Proving the ground-state spin of a seven-site cluster with eight bonds as a site energy varies

The seven sites have one orbital each, and the eight bonds are 1–2–3–4–5–6, 2–4, 3–5 and 5–7. The Hamiltonian is H = −t Σ hᵢⱼ + U Σ nᵢ↑nᵢ↓, where hᵢⱼ = Σσ (c†ᵢσ cⱼσ + h.c.) hops along a bond. Here t = −1 and U = 12, so energies are in units of |t|.

Let H(λ) be this Hamiltonian with the energy of site 2 lowered by λ. E(S) is the finite model's lowest energy with four electrons and total spin S. Which spin is lowest at each point of 1.5 ≤ λ ≤ 5?

Lower bounds are rounded down, intervals where the spin is proved are rounded inwards, and those that contain a crossing outwards. Percentages come from the printed intervals.

Values on a grid prove nothing in between, but each E is a minimum of functions linear in λ, and so is concave. It therefore lies above the chord through any two lower bounds, between their points, and below the straight line ⟨H(λ)⟩ of any one trial state, whose slope is that state's occupation of the shifted sites, with a minus sign. The lower bounds below come from verified Cholesky factorizations (the numbers of multiplets are 196 for S = 0 and 210 for S = 1; 0.2 s in all), and the lines from the lowest state at each point, rounded upwards.

λ | E(0) ≥ | line above E(0) | E(1) ≥ | line above E(1) | other spins ≥
1.5 | −5.5830 | −4.403 − 0.7865λ | −5.6381 | −4.5042 − 0.7558λ | −5.2326
2.4 | −6.3306 | −4.2464 − 0.8683λ | −6.3581 | −4.3451 − 0.8387λ | −5.9467
3 | −6.8633 | −4.1473 − 0.9052λ | −6.8738 | −4.2374 − 0.8787λ | −6.4554
3.4 | −7.2293 | −4.0856 − 0.9246λ | −7.2299 | −4.1666 − 0.9009λ | −6.8050
3.5 | −7.3220 | −4.0707 − 0.9289λ | −7.3202 | −4.149 − 0.906λ | −6.8936
4 | −7.7915 | −3.9986 − 0.9481λ | −7.7793 | −4.0606 − 0.9296λ | −7.3418
5 | −8.7556 | −3.8606 − 0.9789λ | −8.7302 | −3.8729 − 0.9714λ | −8.2605

The lines above E(0) from λ = 4 and 5 meet at λ ≈ 4.4805, at a height of −8.2466. The nearest rival chord, under E(1), is at −8.2362 there and clears both ends too, so S = 0 on that whole interval. Between λ = 3 and 3.4, the chord under E(0) minus the line −4.2374 − 0.8787λ above E(1) goes from 0.0102 to −0.00432, which gives S = 1 from 3 up to 3.280. The points were chosen one at a time, each near the middle of a long stretch that was still open. Using every interval's chords and the lines from its two ends, they decide this much:

point added | proved | share of the range left open
1.5 and 5 | S = 1 on (1.5, 1.86); S = 0 on (4.74, 5) | 82%
4 | S = 1 on (1.5, 1.93); S = 0 on (3.88, 5) | 56%
3 | S = 1 on (1.5, 2.06) and (2.6, 3.2); S = 0 on (3.73, 5) | 31%
2.4 | S = 1 on (1.5, 3.2); S = 0 on (3.73, 5) | 15%
3.5 | S = 1 on (1.5, 3.32); S = 0 on (3.46, 5) | 4.0%
3.4 | S = 1 on (1.5, 3.413); S = 0 on (3.431, 5) | 0.51%

The triplet and the singlet cross somewhere in 3.413 ≤ λ ≤ 3.431. At λ = 3.4 their lines' slopes are −0.9009 and −0.9246, so raising λ favours the singlet.